Mean-field theory and entanglement in the XY model in a field on a star with four arms

Each site has a spin ½ with Pauli matrices X, Y, Z, and a string is a product of these. Is the lowest energy of a product of single-site states also a lower bound on the lowest eigenvalue E₀?
  (a) H = −3X₁X₂ − 3X₁X₃ − 3X₁X₄ − 3X₁X₅ + 3Y₁Y₂ + 3Y₁Y₃ + 3Y₁Y₄ + 3Y₁Y₅ − 2X₁ − 4X₂ − 4X₃ − 4X₄ − 4X₅
  (b) H = −X₁X₂ − X₁X₃ − X₁X₄ − X₁X₅ − 2Y₁Y₂ − 2Y₁Y₃ − 2Y₁Y₄ − 2Y₁Y₅ − 5X₁ − 5X₂ − 5X₃ − 5X₄ − 5X₅

Bounds are rounded outwards (lower ones down, upper ones up). Percentages come from the rounded numbers as printed.

(a) Such a product, with Bloch vectors (xᵢ, yᵢ, zᵢ), has the energy E = −3x₁x₂ − 3x₁x₃ − 3x₁x₄ − 3x₁x₅ + 3y₁y₂ + 3y₁y₃ + 3y₁y₄ + 3y₁y₅ − 2x₁ − 4x₂ − 4x₃ − 4x₄ − 4x₅. Each vector has length at most 1, so with one Lagrange multiplier for each site,
  L = 14(x₁² + y₁²) + 7(x₂² + y₂²) + 7(x₃² + y₃²) + 7(x₄² + y₄²) + 7(x₅² + y₅²) ≤ 42,
and completing the squares gives
  2E + L + 18 = (1/7)(3y₁ + 7y₂)² + (1/7)(3y₁ + 7y₃)² + (1/7)(3y₁ + 7y₄)² + (1/7)(3y₁ + 7y₅)² + (62/7)y₁² + (1/7)(−3x₁ + 7x₂ − 4)² + (1/7)(−3x₁ + 7x₃ − 4)² + (1/7)(−3x₁ + 7x₄ − 4)² + (1/7)(−3x₁ + 7x₅ − 4)² + (62/7)(x₁ − 1)².
So every product of single-site states, and every mixture of them, has E ≥ −(42 + 18)/2 = −30.

Now allow entanglement, and start from the state with X₁ = X₂ = X₃ = X₄ = X₅ = 1. With c = cos θ and s = sin θ, U = exp(iθG/2) has U†PU = cP + i·sPG if P anticommutes with G. Apply U in turn for
  G = Y₁Z₄, c₁ = 40/41, s₁ = 9/41
  G = Y₁Z₂, c₂ = 40/41, s₂ = 9/41
  G = Y₁Z₃, c₃ = 40/41, s₃ = 9/41
  G = Y₁Z₅, c₄ = 40/41, s₄ = 9/41
Only products of the fixed strings have nonzero means in the starting state, so ⟨X₁X₂⟩ = c₁c₃c₄ = 64000/68921, ⟨X₁X₃⟩ = c₁c₂c₄ = 64000/68921, ⟨X₁X₄⟩ = c₂c₃c₄ = 64000/68921, ⟨X₁X₅⟩ = c₁c₂c₃ = 64000/68921, ⟨Y₁Y₂⟩ = −s₂ = −9/41, ⟨Y₁Y₃⟩ = −s₃ = −9/41, ⟨Y₁Y₄⟩ = −s₁ = −9/41, ⟨Y₁Y₅⟩ = −s₄ = −9/41, ⟨X₁⟩ = c₁c₂c₃c₄ = 2560000/2825761, ⟨X₂⟩ = c₂ = 40/41, ⟨X₃⟩ = c₃ = 40/41, ⟨X₄⟩ = c₁ = 40/41, ⟨X₅⟩ = c₄ = 40/41. This gives ⟨H⟩ = −3·(64000/68921) − 3·(64000/68921) − 3·(64000/68921) − 3·(64000/68921) + 3·(−9/41) + 3·(−9/41) + 3·(−9/41) + 3·(−9/41) − 2·(2560000/2825761) − 4·(40/41) − 4·(40/41) − 4·(40/41) − 4·(40/41) ≤ −31.1989. That is 4.0% deeper than the bound on products. So mean-field theory gives no lower bound, and every ground state is entangled.

On any set of mutually anticommuting strings P, Σ⟨P⟩² ≤ 1, because the operator Σ⟨P⟩P has the mean Σ⟨P⟩² and squares to that same number. These inequalities can be added with weights. The weighted sets
  2 × {Y₁Y₂, X₁}
  6 × {Y₁Y₂, X₂}
  3 × {X₁X₃, Y₁Y₂}
  5 × {X₁X₂, Y₁Y₃}
  1 × {Y₁Y₃, X₁}
  6 × {Y₁Y₃, X₃}
  1 × {X₁X₃, Y₁Y₄}
  6 × {Y₁Y₄, X₄}
  5 × {X₁X₅, Y₁Y₄}
  1 × {X₁X₃, Y₁Y₅}
  5 × {X₁X₄, Y₁Y₅}
  6 × {Y₁Y₅, X₅}
add up to 5⟨X₁X₂⟩² + 5⟨X₁X₃⟩² + 5⟨X₁X₄⟩² + 5⟨X₁X₅⟩² + 11⟨Y₁Y₂⟩² + 12⟨Y₁Y₃⟩² + 12⟨Y₁Y₄⟩² + 12⟨Y₁Y₅⟩² + 3⟨X₁⟩² + 6⟨X₂⟩² + 6⟨X₃⟩² + 6⟨X₄⟩² + 6⟨X₅⟩² ≤ 47. By Cauchy–Schwarz, with each squared coupling divided by its coefficient in that sum,
  ⟨H⟩² ≤ 47·(9/5 + 9/5 + 9/5 + 9/5 + 9/11 + 9/12 + 9/12 + 9/12 + 4/3 + 16/6 + 16/6 + 16/6 + 16/6) = 230253/220,
so all states have ⟨H⟩ ≥ −32.3513.

Hence −32.3513 ≤ E₀ ≤ −31.1989, a gap of 3.7% of the trial energy's depth below the spectrum's mean (at 0). Numerically (uncertified) E₀ ≈ −31.2296, so the lower bound has 97% of the slack.

(b) Here E = −x₁x₂ − x₁x₃ − x₁x₄ − x₁x₅ − 2y₁y₂ − 2y₁y₃ − 2y₁y₄ − 2y₁y₅ − 5x₁ − 5x₂ − 5x₃ − 5x₄ − 5x₅. With
  L = 9(x₁² + y₁²) + 6(x₂² + y₂²) + 6(x₃² + y₃²) + 6(x₄² + y₄²) + 6(x₅² + y₅²) ≤ 33,
we have
  2E + L + 25 = (2/3)(−y₁ + 3y₂)² + (2/3)(−y₁ + 3y₃)² + (2/3)(−y₁ + 3y₄)² + (2/3)(−y₁ + 3y₅)² + (19/3)y₁² + (1/6)(−x₁ + 6x₂ − 5)² + (1/6)(−x₁ + 6x₃ − 5)² + (1/6)(−x₁ + 6x₄ − 5)² + (1/6)(−x₁ + 6x₅ − 5)² + (25/3)(x₁ − 1)².
So every product of single-site states has E ≥ −(33 + 25)/2 = −29.

Now allow entanglement, and take these blocks side by side (unnormalized, with Z = 1 on ↑):
  5|↑↑↑⟩ + 6|↑↑↓⟩ + 6|↑↓↑⟩ + 7|↑↓↓⟩ + 7|↓↑↑⟩ + 6|↓↑↓⟩ + 6|↓↓↑⟩ + 5|↓↓↓⟩ on sites 1, 3 and 4, with ⟨X₁⟩ = 71/73, ⟨Y₁⟩ = 0, ⟨X₃⟩ = ⟨X₄⟩ = ⟨X₁X₃⟩ = ⟨X₁X₄⟩ = 72/73, ⟨Y₁Y₃⟩ = ⟨Y₁Y₄⟩ = 12/73
  |↑⟩ + |↓⟩ on site 2, with ⟨X₂⟩ = 1, ⟨Y₂⟩ = 0
  |↑⟩ + |↓⟩ on site 5, with ⟨X₅⟩ = 1, ⟨Y₅⟩ = 0
A term's mean is the product of its parts' means in the blocks. This gives ⟨H⟩ = −71/73 − 72/73 − 72/73 − 71/73 − 2·(12/73) − 2·(12/73) − 5·(71/73) − 5 − 5·(72/73) − 5·(72/73) − 5 = −2139/73 ≤ −29.3013. That is 1.0% deeper than the bound on products, so the ground state is entangled.

The weighted sets
  2 × {Y₁Y₂, X₁}
  4 × {Y₁Y₂, X₂}
  2 × {Y₁Y₃, X₁}
  4 × {Y₁Y₃, X₃}
  1 × {X₁X₂, Y₁Y₄}
  4 × {Y₁Y₄, X₄}
  1 × {X₁X₅, Y₁Y₄}
  1 × {X₁X₃, Y₁Y₅}
  1 × {X₁X₄, Y₁Y₅}
  4 × {Y₁Y₅, X₅}
add up to ⟨X₁X₂⟩² + ⟨X₁X₃⟩² + ⟨X₁X₄⟩² + ⟨X₁X₅⟩² + 6⟨Y₁Y₂⟩² + 6⟨Y₁Y₃⟩² + 6⟨Y₁Y₄⟩² + 6⟨Y₁Y₅⟩² + 4⟨X₁⟩² + 4⟨X₂⟩² + 4⟨X₃⟩² + 4⟨X₄⟩² + 4⟨X₅⟩² ≤ 24. By Cauchy–Schwarz,
  ⟨H⟩² ≤ 24·(1 + 1 + 1 + 1 + 4/6 + 4/6 + 4/6 + 4/6 + 25/4 + 25/4 + 25/4 + 25/4 + 25/4) = 910,
so all states have ⟨H⟩ ≥ −√910 ≥ −30.1663.

Hence −30.1663 ≤ E₀ ≤ −29.3013, a gap of 3.0% of the trial energy's depth below the spectrum's mean (at 0). Numerically E₀ ≈ −29.6243, so the lower bound has 63% of the slack.